Heat-bath dynamics of the 4-state Potts chain

Each site of an infinite chain has one of the colours a, b, c, d. A configuration's weight has a factor 2 for each pair of equal neighbours and 2 for each a. At rate 1 each site is redrawn given all the others. Bound the generator's gap Δ in equilibrium.

All bounds are rounded outwards (lower ones down, upper ones up). The percentage width comes from the printed bounds, as does the percentage after “at least”, which is rounded down.

Minus the generator is H = Σhᵢ, with projectors hᵢ = 1 − (conditional average over site i). In each context, with a dot for that site, the odds of a:b:c:d are
8:1:1:1 in a·a
4:2:1:1 in a·b b·a
4:1:2:1 in a·c c·a
4:1:1:2 in a·d d·a
2:4:1:1 in b·b
2:2:2:1 in b·c c·b
2:2:1:2 in b·d d·b
2:1:4:1 in c·c
2:1:2:2 in c·d d·c
2:1:1:4 in d·d

Path coupling gives Δ ≥ κ if a one-site difference between two copies always heals faster, by κ, than it spreads. The difference heals at rate 1, and spreads at the total variation by which it shifts a neighbour's law. When the site beyond is a, b, c, d, that is:
difference | either side | worst total
a/b | 5/22, 1/4, 3/14, 3/14 | 1/2
a/c | 5/22, 3/14, 1/4, 3/14 | 1/2
a/d | 5/22, 3/14, 3/14, 1/4 | 1/2
b/c | 1/8, 3/14, 3/14, 1/7 | 3/7
b/d | 1/8, 3/14, 1/7, 3/14 | 3/7
c/d | 1/8, 1/7, 3/14, 3/14 | 3/7
So κ = 1 − 1/2 = 1/2.

H² is H plus anticommutators, and only nearby ones can be negative. They obey {hᵢ,hⱼ} ≥ −c(hᵢ + hⱼ), with c the largest canonical correlation below 1 between the two sites, given the rest. The leading cases, one for each nonzero value:
context | joint weights | c²
a··a | [[32,4,4,4], [4,2,1,1], [4,1,2,1], [4,1,1,2]] | (64x − 1)²(484x − 25) = 0, x = 25/484
a··b | [[16,8,4,4], [2,4,1,1], [2,2,2,1], [2,2,1,2]] | (56x − 1)(19712x² − 1512x + 25) = 0, x = 0.0526
b··b | [[8,4,2,2], [4,8,2,2], [2,2,2,1], [2,2,1,2]] | (49x − 1)(784x − 25)(16x − 1) = 0, x = 1/16
b··c | [[8,2,4,2], [4,4,4,2], [2,1,4,1], [2,1,2,2]] | 0.0517
So c ≤ 1/4: H² ≥ (1 − 2c)H gives Δ ≥ 1/2.

The transfer matrix on a, b, c, d is [[4,1,1,1], [2,2,1,1], [2,1,2,1], [2,1,1,2]]. From (x − 1)²(x² − 8x + 10) = 0 its top eigenvalue is 4 + √6, with left vector (1, 0.4082, 0.4082, 0.4082) and right (1, 0.8165, 0.8165, 0.8165). Unrounded, these give P(aa) = 0.310, P(ab) = 0.063, P(ac) = 0.063, P(ad) = 0.063, P(ba) = 0.063, P(bb) = 0.052, P(bc) = 0.026, P(bd) = 0.026, P(ca) = 0.063, P(cb) = 0.026, P(cc) = 0.052, P(cd) = 0.026, P(da) = 0.063, P(db) = 0.026, P(dc) = 0.026, P(dd) = 0.052.

Upper bounds. A test function Σₓe^(ikx)uₓ gives Δ ≤ f/S, its Dirichlet form over its variance, per site. Below, [w] is 1 where the string w occurs and 0 elsewhere. For u = [aa] at k = 0, f sums probability × rate × |change|² over one direction of each move that contributes: a(b→a)a 0.02404 × 8/11 × 4; a(b→a)b 0.01963 × 1/2 × 1; a(b→a)c 0.009815 × 1/2 × 1; a(b→a)d 0.009815 × 1/2 × 1; a(c→a)a 0.02404 × 8/11 × 4; a(c→a)b 0.009815 × 1/2 × 1; a(c→a)c 0.01963 × 1/2 × 1; a(c→a)d 0.009815 × 1/2 × 1; a(d→a)a 0.02404 × 8/11 × 4; a(d→a)b 0.009815 × 1/2 × 1; a(d→a)c 0.009815 × 1/2 × 1; a(d→a)d 0.01963 × 1/2 × 1; b(b→a)a 0.01963 × 1/2 × 1; b(c→a)a 0.009815 × 1/2 × 1; b(d→a)a 0.009815 × 1/2 × 1; c(b→a)a 0.009815 × 1/2 × 1; c(c→a)a 0.01963 × 1/2 × 1; c(d→a)a 0.009815 × 1/2 × 1; d(b→a)a 0.009815 × 1/2 × 1; d(c→a)a 0.009815 × 1/2 × 1; d(d→a)a 0.01963 × 1/2 × 1. S is the Fourier sum of the covariances at all distances, and both come from unrounded values. The best few distinct bounds from each length of string, with k the best multiple of π/2 or π/3 for each u:
u | mean | covariance at distance 0, 1, … | k | S | f | Δ ≤
[a] | 0.500 | 0.250, 0.0601, 0.0144 | 0 | 0.4082 | 0.2226 | 0.546
[b] | 0.167 | 0.139, 0.0239, 0.00428 | 0 | 0.19725 | 0.13044 | 0.662
[a] − [b] | 0.333 | 0.556, 0.124, 0.0284 | 0 | 0.8777 | 0.5014 | 0.572
[b] − [c] | 0 | 0.333, 0.0517, 0.00801 | 0 | 0.456 | 0.317 | 0.696
[aa] | 0.310 | 0.214, 0.0962, 0.0231 | 0 | 0.4671 | 0.3276 | 0.702
[bb] | 0.0517 | 0.0490, 0.0134, 0.00230 | 0 | 0.0813 | 0.0844 | 1.04
Optimizing u on 2, 3, 4 sites (12, 48, 192 parameters, 0.1 s) gives Δ ≤ 0.5453, 0.5451, 0.5451 at k = 0.

Lower bounds. Let εₘ be the least nonzero level of m consecutive terms with the worst fixed boundary. Terms more than 1 apart commute, so their products are ≥ 0, and ‖h‖ ≤ 1. Squaring the block and adding its translates, as Knabe did, then gives Δ ≥ (mεₘ − 1)/(m − 1). Gosset and Mozgunov's weights j(m + 1 − j) on the terms give (25/18)(ε₃ − 3/10) at m = 3. A semidefinite program also finds a γ for which H² − γH splits into positive m-term pieces and positive distant products, so Δ ≥ γ.
m | largest matrix | εₘ ≥ | that boundary | Knabe | Gosset–Mozgunov | unknowns in the program | γ | seconds
2 | 16 | 3/4 | b…b | 1/2 | 1/2 | 96 | 0.5387 | 0.07
3 | 64 | 0.6699 | b…b | 0.504 | 0.513 | 1920 | 0.5439 | 2
4 | 256 | 0.6291 | b…b | 0.505 | 0.510 | – | not run | 0.4

So 0.5439 ≤ Δ ≤ 0.5451, a width of 0.22% of the upper bound. The level ε₄ exceeds Δ by at least 15%.